Raising a lower bound a few operators at a time: 6 electrons in 5 orbitals of methanediol with its C–H6 bond stretched to 1.45 Å, in a state of higher spin

Methanediol (CH₄O₂, SMILES OCO, with its heavy atoms numbered from the left), with its C–H6 bond stretched from 1.10 to 1.45 Å. Bond lengths in Å: C–O3 1.39. We keep 6 electrons in 5 localized RHF/def2-SVP orbitals, and freeze the other 20. Filled in the mean field: 1 = σ(C–O3), 2 = σ(C–H6), 3 = p(O3). Empty: 4 = σ*(C–H6), 5 = σ*(C–O3).

Let a_p and b_p remove an up and a down electron from orbital p, and E_pq = a_p†a_q + b_p†b_q. Then H = Σ h_pq E_pq + ½ Σ (pq|rs) (E_pq E_rs − δ_qr E_ps) is defined by these rounded integrals, with h_pq = h_qp and (pq|rs) = (qp|rs) = (rs|pq). Any others are set to zero. That can drop small repulsion integrals, apart from their mean field, which we add to h. With that and the rounding, this H is only a model of the active space. Energies are in millihartree.
h11 = −3754, h22 = −2388, h33 = −3037, h44 = −1955, h55 = −2472, h12 = −96, h13 = 15, h14 = 20, h15 = 259, h23 = 90, h24 = −305, h25 = −110, h34 = −75, h35 = 2, h45 = −104
(11|11) = 841, (11|22) = 357, (11|33) = 641, (11|44) = 389, (11|55) = 698, (22|22) = 596, (22|33) = 270, (22|44) = 560, (22|55) = 392, (33|33) = 748, (33|44) = 291, (33|55) = 543, (44|44) = 570, (44|55) = 428, (55|55) = 663
(12|12) = 9, (13|13) = 58, (14|14) = 13, (15|15) = 174, (23|23) = 3, (24|24) = 159, (25|25) = 19, (34|34) = 12, (35|35) = 25, (45|45) = 26
(11|12) = 9, (11|13) = 3, (11|14) = −17, (11|15) = −91, (11|23) = −19, (11|24) = 102, (11|25) = 33, (11|34) = 25, (11|35) = 2, (11|45) = 27, (22|12) = 12, (22|13) = −15, (22|14) = 25, (22|15) = 68, (22|23) = 5, (22|24) = 5, (22|25) = 4, (22|34) = −26, (22|35) = −4, (22|45) = 6, (33|14) = −21, (33|15) = −161, (33|23) = −9, (33|24) = 52, (33|25) = 26, (33|34) = 58, (33|45) = 24, (44|12) = 10, (44|13) = −9, (44|14) = 20, (44|15) = 74, (44|23) = 3, (44|24) = 16, (44|25) = 2, (44|34) = −25, (44|35) = −2, (55|12) = 8, (55|13) = 4, (55|14) = −11, (55|15) = −18, (55|23) = −15, (55|24) = 122, (55|25) = 18, (55|34) = 14, (55|35) = 2, (55|45) = 9
(12|13) = −8, (12|14) = 9, (12|15) = 12, (12|23) = −2, (12|24) = 12, (12|25) = 11, (12|45) = 11, (13|14) = −4, (13|15) = 2, (13|24) = 2, (13|25) = −6, (13|34) = −3, (13|35) = −29, (13|45) = −13, (14|15) = 16, (14|25) = 10, (14|34) = −4, (14|35) = −5, (14|45) = 13, (15|23) = −4, (15|24) = 37, (15|25) = −6, (15|34) = −31, (15|45) = −13, (23|24) = −15, (23|25) = −3, (24|25) = 4, (24|34) = 5, (24|45) = −3, (25|34) = 2, (25|35) = −2, (25|45) = 20, (34|35) = 2, (34|45) = 3

Here we take a higher spin than the mean field has, and keep the same orbitals and geometry.

E₀ is the lowest energy of this finite-basis H for N↑ = 4 up and N↓ = 2 down electrons. Write u_p = a_p†a_p and d_p = b_p†b_p for the occupations. ⟨H⟩ is linear in the moments, the expectation values of normal-ordered products, which make up the reduced density matrices (RDMs). As H is real, we can take the state to be real, so that a product and its adjoint have the same moment. Minimizing ⟨H⟩ over all values of the moments that meet a chosen set of necessary conditions is a semidefinite program, and gives a lower bound (the variational 2-RDM method, or bootstrap).

The N-representability conditions that we impose are:
- Sum rules: ⟨(N↑ − 4)X⟩ = ⟨(N↓ − 2)X⟩ = 0, where X is 1, a_p†a_q or b_p†b_q.
- Box bounds: a product of occupations has a moment between 0 and 1, and any other moment is within ±0.5.
- ⟨A†A⟩ ≥ 0 for each single operator A that is a product of one or two creators or annihilators.
- The square O†O has ⟨O†O⟩ ≥ 0 for every real combination O of the operators in a chosen basis, so that their moment matrix ⟨A†B⟩ is positive semidefinite. It has a block for each way of changing N↑ and N↓: a†a (with b†b and 1), a†b, b†a, aa, ba, bb, a†a†, a†b†, b†b†, a, b, a† and b†. Complete blocks give the P (pair), Q (hole pair) and G (particle–hole) conditions.

This H is small enough to diagonalize, so we do that first. To make a trial state, we take the main kets of the exact lowest state, and optimize and round their amplitudes. This trial state, which we don't normalize, gives an upper bound. In its kets, pq creates the singlet pair a_p†b_q† + a_q†b_p†, pp creates a_p†b_p†, and a lone p creates a_p†.
ψ = 500|11 33 2 4⟩ + 146|11 22 3 4⟩ − 56|22 33 1 4⟩ − 39|33 55 2 4⟩ + 24|11 22 3 5⟩ + 20|11 33 2 5⟩ − 20|15 22 3 4⟩ − 9|15 44 2 3⟩ − 9|22 33 4 5⟩ − 7|11 55 2 4⟩ − 6|22 55 3 4⟩ − 6|33 45 1 2⟩ + 5|11 25 3 4⟩ + 5|11 44 2 3⟩ + 5|33 44 2 5⟩ + 5|33 55 1 2⟩ − 4|11 55 2 3⟩ + 4|12 33 4 5⟩ − 3|11 44 3 5⟩ − 3|11 55 3 4⟩ + 3|22 34 1 5⟩ − 3|33 44 1 5⟩ − 3|33 55 1 4⟩ − 2|11 34 2 5⟩ + 2|13 44 2 5⟩ − 2|22 44 1 3⟩ + 2|44 55 2 3⟩
Its energy is U ≈ −10951.535, and its correlation energy, counted from the determinant of its most occupied natural orbitals, is 20. The orbitals hold 1.97, 1.09, 1.92, 1.00 and 0.02 electrons. By the gap we mean U minus the lower bound, and by a gain or loss a rise or fall of the lower bound. We also solve with complete blocks beforehand, and use that bound and E₀ to judge our progress and decide when to stop.

We start with the operators that act only within orbitals {1, 5}:
Block a†a: 1, u1, a1†a5, a5†a1, u5, d1, b1†b5, b5†b1, d5
Block a†b: a1†b1, a1†b5, a5†b1, a5†b5
Block b†a: b1†a1, b1†a5, b5†a1, b5†a5
Block aa: a5a1
Block ba: b1a1, b5a1, b1a5, b5a5
Block bb: b5b1
Block a†a†: a1†a5†
Block a†b†: a1†b1†, a1†b5†, a5†b1†, a5†b5†
Block b†b†: b1†b5†
Block a: a1, a5
Block b: b1, b5
Block a†: a1†, a5†
Block b†: b1†, b5†
The bound is then −16028.

At each step we look for single operators or small groups that would rule out the current minimizer, and shortlist them, mainly by cheap estimates that use ψ. We try each candidate by solving again, and keep the one that raises the bound most per operator. Those that we show or work through are picked afterwards: the winner, and a sample that favours large gains and violations. Choices are made before rounding, and ties or very near ties are broken arbitrarily. Gains, losses and computed bounds follow from the rounded gaps, so a very small gain or loss shows as zero. Moments, matrix entries, weights and other diagnostics are each rounded from unrounded values, so they can disagree in the last digits, or show as zero when small. Numbers are computed in floating point unless they are called proved. Proved bounds are rounded outwards, and the windows between them come from the printed numbers, as do percentages. By the minimizer we mean the optimal moments, taken near their analytic centre if they aren't unique.

The dual solution is a certificate: it writes ⟨H⟩ as the bound plus nonnegative terms, such as weighted squares. A term's slack is its value in ψ, so the slacks add up to the gap and show where the bound, or ψ, falls short. In a tight certificate, an operator's square can therefore have a large weight only if the operator nearly annihilates ψ. A certificate's split into squares isn't unique, so squares that we quote in different places can come from different splits. In tables, O combines the new operators, and perhaps some already in the basis, so that its square has a negative average at the minimizer.

Step 1. The gap is 5076. We try 31 candidates, and show 9.
Slack in each block or other part of the certificate, leaving out any that rounds to zero: box bounds 4980, single operators 19, a†a 33, a†b 14, b†a 1, ba 3, a†b† 26.
The off-diagonal moments that lower the minimizer's energy most, relative to ψ, are ⟨u3b1†b5⟩ = 0.5 (−0.02 in ψ; coefficient −322 in ⟨H⟩, counting every term with this moment), ⟨d3a1†a5⟩ = 0.5 (0.01 in ψ; coefficient −322 in ⟨H⟩) and ⟨a2†b4†b2a4⟩ = −0.5 (0.00 in ψ; coefficient 318 in ⟨H⟩).
add | O | ⟨O†O⟩ | in ψ | gain
a2†a4 | a2†a4 + 0.7 a1†a5 + 0.7 u5 | −1.4 | 0.01 | 357
u3 | a1†a5 − 0.8 u3 + 0.6 | −0.93 | 0.050 | 555
a4†a2 | a4†a2 + 0.7 a1†a5 + 0.7 u5 | −1.4 | 0.01 | 353
b2†b4 | b2†b4 + 0.7 a1†a5 + 0.7 u5 | −1.4 | 0.01 | 323
d3 | a1†a5 − 0.8 d3 + 0.6 | −0.93 | 0.060 | 553
a3†b3 | a1†b5 + a3†b3 | −1.0 | 0.01 | 140
b3†a3 | b1†a5 + b3†a3 | −1.0 | 0.09 | 139
a3†b3† | a1†b1† + a3†b3† | −1.0 | 0.01 | 141
a4†b1† | a4†b1† + a5†b1† | −1.5 | 0.01 | 62
We keep u3, which counts the up electrons in p(O3). To see why u3 and the constant go together, note that u3|11 33 2 4⟩ = |11 33 2 4⟩. So this ket of ψ is annihilated by u3 − 1. Its square averages to less than 0.001 in ψ, against 1.0 for u3 alone. The new certificate has u3 in the square of b1†b5 + 0.81 a1†a5 − 0.71 u3 + 0.81 + …, with weight 313.

Step 2. The gap is 4521. We try 31 candidates, and show 8.
(a) The minimizer has ⟨a1†b3†b5a3⟩ = 0.5 (0.00 in ψ; coefficient −58 in ⟨H⟩), ⟨d3⟩ = 1, ⟨d5⟩ = 0.02, ⟨u1d5⟩ = 0.02 and ⟨u3d3⟩ = 1. For O = a1†b5 + a3†b3,
⟨O†O⟩ = [⟨d5⟩ − ⟨u1d5⟩] + [⟨d3⟩ − ⟨u3d3⟩] − 2⟨a1†b3†b5a3⟩ = 0.00 + 0.00 − 1.00 = −1.00, against 0.01 in ψ.
Adding a3†b3 would constrain ⟨a1†b3†b1a3⟩, ⟨a1†b3†b5a3⟩, ⟨a3†b1†b3a5⟩ and ⟨a3†b5†b3a5⟩, whose box-bound terms have slack 58 + 29 + 29 + 25 = 141. It gains 140.
(b) The minimizer has ⟨d3a1†a5⟩ = 0.5 (0.01 in ψ; coefficient −322 in ⟨H⟩), ⟨u5⟩ = 0.03, ⟨u1u5⟩ = 0 and ⟨a1†a5⟩ = −0.15. For O = a1†a5 − 0.8 d3 + 0.6,
⟨O†O⟩ = [⟨u5⟩ − ⟨u1u5⟩] + 0.64⟨d3⟩ + 0.36 − 1.6⟨d3a1†a5⟩ + 1.2⟨a1†a5⟩ − 0.96⟨d3⟩ = 0.03 + 0.64 + 0.36 − 0.80 − 0.18 − 0.96 = −0.91, against 0.060 in ψ.
Adding d3 would constrain ⟨d3a1†a5⟩ and ⟨d3b1†b5⟩, whose box-bound terms have slack 226 + 193 = 419. It gains 476.
(c) The minimizer has ⟨u3a2†a4⟩ = 0.5 (0.00 in ψ; coefficient 104 in ⟨H⟩), ⟨d1a2†a4⟩ = −0.5 (0.00 in ψ; coefficient 204 in ⟨H⟩), ⟨u2⟩ = 1, ⟨u3⟩ = 1, ⟨d1⟩ = 0.98, ⟨u2u4⟩ = 1 and ⟨u3d1⟩ = 0.98. For O = a4†a2 − 0.7 u3 + 0.7 d1,
⟨O†O⟩ = [⟨u2⟩ − ⟨u2u4⟩] + 0.49⟨u3⟩ + 0.49⟨d1⟩ − 1.4⟨u3a2†a4⟩ + 1.4⟨d1a2†a4⟩ − 0.98⟨u3d1⟩ = 0.00 + 0.49 + 0.48 − 0.70 − 0.70 − 0.96 = −1.39, against 0.01 in ψ.
Adding a4†a2 would constrain ⟨d5a2†a4⟩, ⟨d1a2†a4⟩, ⟨a2†b5†b1a4⟩, ⟨a2†b1†b5a4⟩ and 5 more, whose box-bound terms have slack 70 + 50 + 37 + 37 + 129 = 323. It gains 354.
Gains from other candidates: a2†a4 and b4†b2 → 874; a4†a2 and b2†b4 → 878; b3†b2 → 72; b3†a3 → 138; a4†b1† → 62.
We keep d3, which counts the down electrons in p(O3).

Step 3. The gap is 4045. We try 31 candidates, and show 8.
Terms with most slack, taking at most one from each block: 318(0.5 + ⟨a2†b4†b2a4⟩) has 159; 318(0.5 + ⟨a2†b2†b4a4⟩) has 159; 140(0.5 + ⟨d5a2†a4⟩) has 70.
(a) The minimizer has ⟨a2†b5†b1a4⟩ = −0.5 (0.00 in ψ; coefficient 74 in ⟨H⟩), ⟨u4⟩ = 1, ⟨d5⟩ = 0.01, ⟨u2u4⟩ = 1 and ⟨d1d5⟩ = 0. For O = a2†a4 + b1†b5,
⟨O†O⟩ = [⟨u4⟩ − ⟨u2u4⟩] + [⟨d5⟩ − ⟨d1d5⟩] + 2⟨a2†b5†b1a4⟩ = 0.00 + 0.01 − 1.00 = −0.99, against 0.01 in ψ.
Adding a2†a4 would constrain ⟨d5a2†a4⟩, ⟨d1a2†a4⟩, ⟨a2†b5†b1a4⟩, ⟨a2†b1†b5a4⟩ and 5 more, whose box-bound terms have slack 70 + 50 + 37 + 37 + 129 = 323. It gains 392.
(b) The minimizer has ⟨a3†b3†b1a5⟩ = 0.5 (0.00 in ψ; coefficient −58 in ⟨H⟩), ⟨u3⟩ = 1, ⟨u5⟩ = 0.01, ⟨d1⟩ = 0.99, ⟨d3⟩ = 1, ⟨u3d3⟩ = 1 and ⟨u5d1⟩ = 0.00. For O = a3†b3† − a5†b1†,
⟨O†O⟩ = [1 − ⟨u3⟩ − ⟨d3⟩ + ⟨u3d3⟩] + [1 − ⟨u5⟩ − ⟨d1⟩ + ⟨u5d1⟩] − 2⟨a3†b3†b1a5⟩ = 0.00 + 0.00 − 1.00 = −1.00, against 0.01 in ψ.
Adding a3†b3† would constrain ⟨a1†b1†b3a3⟩, ⟨a3†b3†b1a5⟩, ⟨a1†b5†b3a3⟩ and ⟨a3†b3†b5a5⟩, whose box-bound terms have slack 58 + 29 + 29 + 24 = 140. It gains 140.
(c) The minimizer has ⟨a2†b4†b2a4⟩ = −0.5 (0.00 in ψ; coefficient 318 in ⟨H⟩), ⟨b1†b4†b5b2⟩ = 0.5 (0.00 in ψ; coefficient −52 in ⟨H⟩), ⟨d4⟩ = 0 and ⟨d2d4⟩ = 0. For O = a2†a4 + b1†b5 + b2†b4,
⟨O†O⟩ = [⟨u4⟩ − ⟨u2u4⟩] + [⟨d5⟩ − ⟨d1d5⟩] + [⟨d4⟩ − ⟨d2d4⟩] + 2⟨a2†b5†b1a4⟩ + 2⟨a2†b4†b2a4⟩ − 2⟨b1†b4†b5b2⟩ = 0.00 + 0.01 + 0.00 − 1.00 − 1.00 − 1.00 = −2.99, against 0.01 in ψ.
Adding a2†a4 and b2†b4 would constrain ⟨a2†b4†b2a4⟩, ⟨d5a2†a4⟩, ⟨u5b2†b4⟩, ⟨d1a2†a4⟩ and 14 more, whose box-bound terms have slack 159 + 70 + 69 + 50 + 428 = 776. They gain 919, and separately they gain 392 and 367.
Gains from other candidates: a3†a4 → 277; a4†a2 → 387; a4†a2 and b2†b4 → 915; a4†a2 and b4†b2 → 833; b3†a3 → 136.
We keep a2†a4 and b2†b4. The new certificate has b2†b4 in the square of b2†b4 + 0.25 a2†a4 + 0.18 u5 − 0.44 + …, with weight 642, and its cross terms with b2†b4 supply all of the coefficient 318 of ⟨a2†b4†b2a4⟩ in ⟨H⟩.

Step 4. The gap is 3126. We try 30 candidates, and show 10.
Slack by part: box bounds 3101, single operators 12, a†a 8, ba 1, a†b† 4.
(a) The minimizer has ⟨u4a2†a3⟩ = −0.5 (0.00 in ψ; coefficient −4 in ⟨H⟩), ⟨a3†b4†b2a4⟩ = −0.5 (0.00 in ψ; coefficient 10 in ⟨H⟩), ⟨u4⟩ = 1, ⟨d4⟩ = 0.00, ⟨u2u4⟩ = 1.00, ⟨u3u4⟩ = 1, ⟨d2d4⟩ = 0 and ⟨a2†b4†b2a4⟩ = 0.00. For O = a3†a4 − 0.7 a2†a4 + 0.7 b2†b4,
⟨O†O⟩ = [⟨u4⟩ − ⟨u3u4⟩] + 0.49[⟨u4⟩ − ⟨u2u4⟩] + 0.49[⟨d4⟩ − ⟨d2d4⟩] + 1.4⟨u4a2†a3⟩ + 1.4⟨a3†b4†b2a4⟩ − 0.98⟨a2†b4†b2a4⟩ = 0.00 + 0.00 + 0.00 − 0.70 − 0.70 + 0.00 = −1.40, against less than 0.01 in ψ.
Adding a3†a4 would constrain ⟨d3a3†a4⟩, ⟨a3†b5†b1a4⟩, ⟨a3†b1†b5a4⟩, ⟨a1†a3†a5a4⟩ and 5 more, whose box-bound terms have slack 44 + 31 + 31 + 26 + 63 = 195. It gains 301.
(b) The minimizer has ⟨u1a2†a3⟩ = −0.5 (0.00 in ψ; coefficient −22 in ⟨H⟩), ⟨d1a2†a3⟩ = 0.5 (0.00 in ψ; coefficient −38 in ⟨H⟩), ⟨u1⟩ = 0.99, ⟨u3⟩ = 1, ⟨d1⟩ = 0.99, ⟨u1d1⟩ = 0.99 and ⟨u2u3⟩ = 1.00. For O = a2†a3 + 0.7 u1 − 0.7 d1,
⟨O†O⟩ = [⟨u3⟩ − ⟨u2u3⟩] + 0.49⟨u1⟩ + 0.49⟨d1⟩ + 1.4⟨u1a2†a3⟩ − 1.4⟨d1a2†a3⟩ − 0.98⟨u1d1⟩ = 0.00 + 0.49 + 0.49 − 0.70 − 0.70 − 0.97 = −1.39, against 0.01 in ψ.
Adding a2†a3 would constrain ⟨u2a3†a4⟩, ⟨a2†b4†b2a3⟩, ⟨a2†a3⟩, ⟨u1a2†a3⟩ and 6 more, whose box-bound terms have slack 27 + 15 + 7 + 7 + 27 = 83. It gains 135.
(c) The minimizer has ⟨a3†b5†b3a5⟩ = −0.5 (0.00 in ψ; coefficient 50 in ⟨H⟩), ⟨d3⟩ = 1.00, ⟨d5⟩ = 0.01, ⟨u3d3⟩ = 1.00 and ⟨u5d5⟩ = 0.01. For O = a3†b3 − a5†b5,
⟨O†O⟩ = [⟨d3⟩ − ⟨u3d3⟩] + [⟨d5⟩ − ⟨u5d5⟩] + 2⟨a3†b5†b3a5⟩ = 0.00 + 0.00 − 1.00 = −1.00, against less than 0.01 in ψ.
Adding a3†b3 would constrain ⟨a1†b3†b1a3⟩, ⟨a1†b3†b5a3⟩, ⟨a3†b1†b3a5⟩ and ⟨a3†b5†b3a5⟩, whose box-bound terms have slack 58 + 29 + 29 + 25 = 141. It gains 139.
Gains from other candidates: a3†a4, b3†b4 and b5†b2 → 707; a4†a2 → 161; a4†a3 → 282; b3†b4 → 290; b4a4 → 64; a3†b3† → 141; a3†b3† and a4†b1† → 206.
We keep a3†a4, which moves an electron from σ*(C–H6) to p(O3). Since a3†a4 puts an electron into the nearly full p(O3), it nearly annihilates ψ, and its square averages to only 0.0002 there. The new certificate has a3†a4 in the square of a3†a4 + 0.14 d3 − 0.05 b1†b5 − 0.36 + …, with weight 574, and its cross terms with a3†a4 supply all of the coefficient −62 of ⟨a3†b5†b1a4⟩ in ⟨H⟩.

Step 5. The gap is 2825. We try 30 candidates, and show 9.
(a) The minimizer has ⟨a1†b3†b1a3⟩ = −0.5 (0.00 in ψ; coefficient 116 in ⟨H⟩), ⟨u1⟩ = 0.99, ⟨u3⟩ = 1.00, ⟨u1d1⟩ = 0.99 and ⟨u3d3⟩ = 0.99. For O = b1†a1 − b3†a3,
⟨O†O⟩ = [⟨u1⟩ − ⟨u1d1⟩] + [⟨u3⟩ − ⟨u3d3⟩] + 2⟨a1†b3†b1a3⟩ = 0.00 + 0.01 − 1.00 = −0.99, against 0.10 in ψ.
Adding b3†a3 would constrain ⟨a1†b3†b1a3⟩, ⟨a1†b3†b5a3⟩, ⟨a3†b1†b3a5⟩ and ⟨a3†b5†b3a5⟩, whose box-bound terms have slack 58 + 29 + 29 + 25 = 141. It gains 135.
(b) The minimizer has ⟨a3†b3†b1a5⟩ = 0.5 (0.00 in ψ; coefficient −58 in ⟨H⟩). For A = a3†b3† and B = a5†b1†,
⟨A†A⟩ = 1 − ⟨u3⟩ − ⟨d3⟩ + ⟨u3d3⟩ = 0
⟨A†B⟩ = ⟨a3†b3†b1a5⟩ = 0.5, ⟨B†B⟩ = 1 − ⟨u5⟩ − ⟨d1⟩ + ⟨u5d1⟩ = 0.00
So O = A − B has ⟨O†O⟩ = −1.0, against 0.01 in ψ.
Adding a3†b3† would constrain ⟨a1†b1†b3a3⟩, ⟨a3†b3†b1a5⟩, ⟨a1†b5†b3a3⟩ and ⟨a3†b3†b5a5⟩, whose box-bound terms have slack 58 + 29 + 29 + 24 = 140. It gains 140.
(c) The minimizer has ⟨a3†b4†b3a4⟩ = −0.5 (0.00 in ψ; coefficient 24 in ⟨H⟩), ⟨a2†b4†b3a4⟩ = −0.5 (0.00 in ψ; coefficient 10 in ⟨H⟩), ⟨u4⟩ = 1, ⟨d4⟩ = 0.00, ⟨u2u4⟩ = 1.00, ⟨u3u4⟩ = 1.00, ⟨d3d4⟩ = 0 and ⟨u4a2†a3⟩ = 0.00. For O = b3†b4 + 0.7 a2†a4 + 0.7 a3†a4,
⟨O†O⟩ = [⟨d4⟩ − ⟨d3d4⟩] + 0.49[⟨u4⟩ − ⟨u2u4⟩] + 0.49[⟨u4⟩ − ⟨u3u4⟩] + 1.4⟨a2†b4†b3a4⟩ + 1.4⟨a3†b4†b3a4⟩ − 0.98⟨u4a2†a3⟩ = 0.00 + 0.00 + 0.00 − 0.70 − 0.70 + 0.00 = −1.40, against less than 0.01 in ψ.
Adding b3†b4 would constrain ⟨u3b3†b4⟩, ⟨a1†b4†b3a5⟩, ⟨a1†b3†b4a5⟩, ⟨b1†b3†b5b4⟩ and 6 more, whose box-bound terms have slack 42 + 31 + 30 + 25 + 69 = 197. It gains 302.
Gains from other candidates: a4†a1 → 153; a4†a3 → 8; b4†b3 → 248; b5†b2 → 102; a3†b3 → 135; a1†b4† and a4†b1† → 120.
We keep b3†b4, which moves an electron from σ*(C–H6) to p(O3). Since b3†b4 puts an electron into the nearly full p(O3), it nearly annihilates ψ, and its square averages to only 0.0009 there. The new certificate has b3†b4 in the square of b3†b4 + 0.24 u3 − 0.09 a1†a5 − 0.57 + …, with weight 340, and its cross terms with b3†b4 supply all of the coefficient −62 of ⟨a1†b4†b3a5⟩ in ⟨H⟩.

Step 6. The gap is 2523. We try 32 candidates, and show 7.
Terms with most slack: 318(0.5 + ⟨a2†b2†b4a4⟩) has 159; 116(0.5 + ⟨a1†b1†b3a3⟩) has 58; 116(0.5 + ⟨a1†b3†b1a3⟩) has 58.
Off the diagonal, the energy is lowered most by ⟨a2†b2†b4a4⟩ = −0.5 (0.00 in ψ; coefficient 318 in ⟨H⟩), ⟨a1†a2⟩ = 0.5 (0.00 in ψ; coefficient −192 in ⟨H⟩) and ⟨b1†b2⟩ = 0.5 (0.10 in ψ; coefficient −192 in ⟨H⟩).
add | O | ⟨O†O⟩ | in ψ | gain
a1†a2 | a1†a2 − 0.7 a3†a4 − 0.7 d5 | −1.4 | 0.01 | 93
a1†a4 | a1†a4 + 0.7 a2†a4 + 0.7 b1†b5 | −1.4 | 0.01 | 163
a2†a5 | a2†a5 − 0.7 u1 + 0.7 d1 | −1.4 | 0.01 | 111
b1†b4 | a3†a4 − b1†b4 | −1.0 | <0.01 | 155
b5†b2 | b5†b2 − 0.6 a1†a5 − 0.6 b5†b1 | −1.5 | 0.28 | 104
b3†a3 | b1†a1 − b3†a3 | −1.0 | 0.10 | 132
a3†b3† | a3†b3† − a5†b1† | −1.0 | 0.01 | 139
We keep a1†a4, which moves an electron from σ*(C–H6) to σ(C–O3).

Step 7. The gap is 2360. We try 30 candidates, and show 10.
add | O | ⟨O†O⟩ | in ψ | gain
a2†a5 | a2†a5 − 0.7 u1 + 0.7 d1 | −1.4 | 0.01 | 108
a3†a2 | a3†a2 + 0.7 u1 − 0.7 d1 | −1.4 | 0.01 | 93
a5†a4 | a5†a4 + 0.8 a2†a4 − 0.8 u3 + 0.8 a3†a4 + 0.8 d1 | −2.2 | 1.0 | 118
b1†b4 | b1†b4 − 0.7 a3†a4 − 0.7 u5 | −1.4 | 0.01 | 169
b2†b1 | b2†b4 − 0.9 b2†b1 − 0.8 a1†a5 − 0.8 a2†a4 | −1.7 | 0.71 | 112
b5†b2 | b5†b2 − 0.6 a1†a5 − 0.6 b5†b1 | −1.5 | 0.28 | 114
a3†b3 | a3†b3 − a5†b5 | −1.0 | <0.01 | 135
b3†a3 | b1†a1 − b3†a3 | −1.0 | 0.10 | 133
b2a2, b4a4 | b5a1 + b2a2 + b4a4 | −3.0 | 0.10 | 270
a3†b3† | a3†b3† − a5†b1† | −1.0 | 0.01 | 140
We keep b1†b4, which moves an electron from σ*(C–H6) to σ(C–O3). The new certificate has b1†b4 in the square of b1†b4 − 0.15 u3 + 0.06 a1†a5 + 0.38 + …, with weight 268, and its cross terms with b1†b4 supply all of the coefficient 32 of ⟨a1†b4†b1a5⟩ in ⟨H⟩.

Step 8. The gap is 2191. We try 31 candidates, and show 9.
add | O | ⟨O†O⟩ | in ψ | gain
a2†a5 | a2†a5 + 0.7 b1†b4 − 0.7 b1†b5 | −1.4 | <0.01 | 117
b2†b5 | b2†b5 + 0.7 a1†a4 − 0.7 a1†a5 | −1.4 | 0.01 | 111
b4†b5 | b4†b5 + 0.7 a1†a4 − 0.7 a1†a5 | −1.4 | 0.02 | 118
b5†b4 | b5†b4 + 0.7 a1†a4 − 0.7 a1†a5 | −1.4 | 0.01 | 142
a3†b3 | a3†b3 − a5†b5 | −1.0 | <0.01 | 134
b3†a3 | b1†a1 − b3†a3 | −1.0 | 0.10 | 132
b4a2, b4a4 | b5a1 + b4a2 + b4a4 | −3.0 | <0.01 | 121
a3†b3† | a3†b3† − a5†b1† | −1.0 | 0.01 | 139
a4†b4† | a4†b4† + a5†b1† | −1.0 | 0.02 | 62
We keep b5†b4, which moves an electron from σ*(C–H6) to σ*(C–O3).

Step 9. The gap is 2049. We try 31 candidates, and show 12.
Slack by part: box bounds 2009, single operators 14, a†a 25, a†b† 1.
(a) The minimizer has ⟨a4†b1†b5a5⟩ = 0.5 (0.01 in ψ; coefficient −26 in ⟨H⟩) and ⟨a4†b1†b4a5⟩ = −0.5 (−0.01 in ψ; coefficient 26 in ⟨H⟩). For A = b1†b4, B = b1†b5 and C = a5†a4,
⟨A†A⟩ = ⟨d4⟩ − ⟨d1d4⟩ = 0.00
⟨A†B⟩ = ⟨b4†b5⟩ − ⟨d1b4†b5⟩ = 0.01, ⟨B†B⟩ = ⟨d5⟩ − ⟨d1d5⟩ = 0.01
⟨A†C⟩ = ⟨a4†b1†b4a5⟩ = −0.5, ⟨B†C⟩ = ⟨a4†b1†b5a5⟩ = 0.5, ⟨C†C⟩ = ⟨u4⟩ − ⟨u4u5⟩ = 0.99
So O = A − B + 0.7C has ⟨O†O⟩ = −0.92, against 0.46 in ψ.
Adding a5†a4 would constrain ⟨a4†b5†b4a5⟩, ⟨u4a2†a5⟩, ⟨d5a4†a5⟩, ⟨a4†b5†b1a5⟩ and 6 more, whose box-bound terms have slack 26 + 20 + 15 + 13 + 39 = 113. It gains 151.
(b) The minimizer has ⟨a2†b5†b1a5⟩ = 0.5 (0.00 in ψ; coefficient −12 in ⟨H⟩) and ⟨a2†b4†b1a5⟩ = −0.5 (0.00 in ψ; coefficient 20 in ⟨H⟩). For A = a2†a5, B = b1†b4 and C = b1†b5,
⟨A†A⟩ = ⟨u5⟩ − ⟨u2u5⟩ = 0.00
⟨A†B⟩ = ⟨a2†b4†b1a5⟩ = −0.5, ⟨B†B⟩ = ⟨d4⟩ − ⟨d1d4⟩ = 0.00
⟨A†C⟩ = ⟨a2†b5†b1a5⟩ = 0.5, ⟨B†C⟩ = ⟨b4†b5⟩ − ⟨d1b4†b5⟩ = 0.01, ⟨C†C⟩ = ⟨d5⟩ − ⟨d1d5⟩ = 0.01
So O = A + 0.7B − 0.7C has ⟨O†O⟩ = −1.4, against less than 0.01 in ψ.
Adding a2†a5 would constrain ⟨a2†b4†b5a5⟩, ⟨u2a4†a5⟩, ⟨d1a2†a5⟩, ⟨u5a1†a2⟩ and 6 more, whose box-bound terms have slack 20 + 19 + 15 + 11 + 38 = 103. It gains 138.
Gains from other candidates: a1†a3 → 71; a1†a3, a2†a5 and a3†a1 → 241; a2†a3 → 91; a4†a5 → 143; b1†b3 → 59; b3†b2 → 77; a3†b3 → 135; b3†a3 → 132; b2a2 and b4a4 → 269; a3†b3† → 140.
We keep a5†a4, which moves an electron from σ*(C–H6) to σ*(C–O3).

Steps 10 to 38, showing only what we keep:
step | gap | add | O | ⟨O†O⟩ | in ψ | gain
10 | 1898 | a3†b3† | a3†b3† − a5†b1† | −1.0 | 0.01 | 139
11 | 1759 | a3†b3 | a3†b3 − a5†b5 | −1.0 | <0.01 | 134
12 | 1625 | a2†a5 | a2†a5 − 0.7 a1†a4 + 0.7 a1†a5 | −1.4 | 0.01 | 123
13 | 1502 | b5†b2 | b5†b2 + 0.7 a1†a4 − 0.7 a1†a5 | −1.4 | 0.11 | 141
14 | 1361 | b1†b2 | b1†b2 + 0.7 a2†a4 + 0.7 a2†a5 | −1.4 | 0.01 | 116
15 | 1245 | a1†a2 | a1†a2 + 0.7 b1†b5 − 0.7 d5 | −1.4 | 0.01 | 116
16 | 1129 | b4†b2 | b4†b2 + 0.7 a2†a4 + 0.7 a2†a5 | −1.4 | 0.09 | 182
17 | 947 | a3†a2 | a3†a2 − 0.6 a1†a4 + 0.6 a1†a5 − 0.6 b1†b5 | −1.8 | 0.01 | 119
18 | 828 | b3†b1 | b3†b1 − 0.6 a1†a2 − 0.6 a1†a4 + 0.6 a1†a5 | −1.7 | 0.08 | 94
19 | 734 | a4†a5 | a4†a5 + 0.7 b1†b4 + 0.7 b3†b4 | −1.4 | <0.01 | 98
20 | 636 | a1†a3 | a1†a3 − 0.6 a1†a5 − 0.6 a2†a5 + 0.6 d5 | −1.8 | 0.01 | 91
21 | 545 | b4†b5 | b4†b5 + 0.7 a1†a4 + 0.7 a3†a4 | −1.4 | 0.01 | 68
22 | 477 | b2†b5 | b2†b5 + 0.7 a1†a4 + 0.7 a3†a4 | −1.4 | 0.01 | 67
23 | 410 | b3†b2 | b3†b2 − 0.7 a1†a5 − 0.7 a2†a5 | −1.3 | 0.09 | 64
24 | 346 | b2†b1 | a1†a3 − a1†a4 − 0.9 b2†b1 | −1.2 | 0.75 | 57
25 | 289.3 | d2 | d2 − 0.6 a1†a3 + 0.6 a1†a4 + 0.6 a3†a2 | −1.6 | 0.10 | 40.4
26 | 248.9 | u2 | u2 − 0.7 b2†b4 + 0.7 b4†b5 + 0.7 b5†b4 − 0.6 | −1.9 | 0.16 | 38.6
27 | 210.3 | b4†b1 | a1†a3 − a1†a4 − 0.8 b4†b1 | −1.0 | 0.64 | 38.4
28 | 171.9 | a4†a2 | a4†a2 + b3†b4 | −1.0 | 0.01 | 32.2
29 | 139.7 | a3†a5 | a3†a5 − 0.7 b1†b4 + 0.7 d5 | −1.4 | <0.01 | 33.2
30 | 106.5 | b4†b3 | a1†a4 − a2†a5 − 0.8 b4†b3 | −1.1 | 0.59 | 28.0
31 | 78.5 | b1†b3 | a2†a5 − b1†b3 | −1.0 | 0.02 | 23.0
32 | 55.5 | b3†b5 | a2†a5 − b3†b5 | −1.0 | <0.01 | 19.3
33 | 36.2 | b2†b3 | a1†a2 + a2†a5 − 0.8 b2†b3 | −1.0 | 0.60 | 12.4
34 | 23.80 | b5†b3 | a2†a5 − a3†a4 − 0.8 b5†b3 | −1.0 | 0.58 | 9.56
35 | 14.24 | a4†a3 | a4†a3 − b1†b5 | −0.13 | 0.011 | 5.90
36 | 8.34 | a4†a1 | b3†b5 − 0.9 a4†a1 | −0.10 | 0.005 | 3.03
37 | 5.31 | a2†a1 | a2†a1 + b1†b4 | −0.14 | 0.001 | 1.64
38 | 3.67 | a3†a1 | a3†a1 − b3†b4 | −0.10 | 0.001 | 1.10

With 39 operators added, the bound is −10954.109 and the gap is 2.574. We stop here to keep the program small.

If a square averages to −v at the minimizer, forcing it up to zero should raise the bound by about kv²/2, where k is its stiffness. A new operator often gains more than that, since it allows other squares too. One extra solve gives the stiffness of every square: 1/k = gᵀ(∇²Φ)⁻¹g, where g is the gradient of that average with respect to the independent moments, and Φ = −μ Σ log det is the interior-point solver's barrier, summed over the blocks and scalar inequalities, at the central path's point with μ = gap/200. These estimates can be a poor guide, so we leave them out at steps where box bounds account for much of the gap.

To judge what completing one block would gain, we can add up kv²/2 over the negative eigenvectors that it would have at the last minimizer:
block | lowest eigenvalue | Σ kv²/2 | gain
a†a | −0.038 | 0.78 | 0.968
a†b | −0.036 | 0.94 | 2.231
b†a | −0.0039 | 0.091 | 0.267
aa | 0.0054 | 0 | 0.000
ba | −0.0047 | 0.12 | 0.547
bb | −0.00060 | 0.052 | 0.151
a†a† | −0.0016 | 0.16 | 0.295
a†b† | −0.036 | 0.80 | 2.024
b†b† | 0.0001 | 0 | 0.000
Completing every block, which gives all of P, Q and G, would leave a gap of 0.163. Adding the T1 and T2 conditions as well, ⟨O†O + OO†⟩ ≥ 0 for every cubic O, would leave 0.095.

To see which of the first 18 choices still matter, we take each out of the final basis in turn:
operators | gain when added | loss if removed now
u3 | 555 | 469
d3 | 476 | 476
a2†a4, b2†b4 | 919 | 271.9
a3†a4 | 301 | 7.97
b3†b4 | 302 | 32.4
a1†a4 | 163 | 2.73
b1†b4 | 169 | 42.1
b5†b4 | 142 | 23.21
a5†a4 | 151 | 2.15
a3†b3† | 139 | 1.41
a3†b3 | 134 | 0.317
a2†a5 | 123 | 219.4
b5†b2 | 141 | 25.78
b1†b2 | 116 | 24.81
a1†a2 | 116 | 0.43
b4†b2 | 182 | 20.14
a3†a2 | 119 | 95.7
b3†b1 | 94 | 8.35

The sum-of-squares certificate for the conditions that we chose, rounded to rational numbers and verified in exact arithmetic, proves E₀ ≥ −10954.110. These are some of its main squares:
weight | operator | slack
929 | a1†a5 + 0.28 b1†b5 − 0.23 d3 + 0.72 + … | 0.26
675 | b1†b5 − 0.31 d5 − 0.26 u3 + 0.78 + … | 0.11
424 | d5 + 0.79 d1 + 0.75 u1 − 2.36 + … | 0.30
313 | a1†b5 − 0.26 a5†b5 − 0.08 a5†b1 − 0.06 a1†b1 + … | 0.01
308 | b1†b4 + 0.16 b1†b2 − 0.14 b3†b5 + 0.1 b3†b2 + … | 0.14
96 | a1†b1† − 0.17 a5†b1† + 0.08 a5†b5† − 0.04 a1†b5† | 0.02
Note that a1†b5|33 55 2 4⟩ = −a5†b1|11 33 2 4⟩. These kets have amplitudes −39 and 500 in ψ, so they cancel in a1†b5 − 0.078 a5†b1. Its square averages to 0.00013 in ψ, against 0.0056 for a1†b5 alone.

With the trial state, we have proved −10954.110 ≤ E₀ ≤ −10951.535, a window of 2.575, or 13% of ψ's correlation energy. Our earlier diagonalization gave E₀ ≈ −10951.631, so the lower bound is off by 2.479 and the upper by 0.096.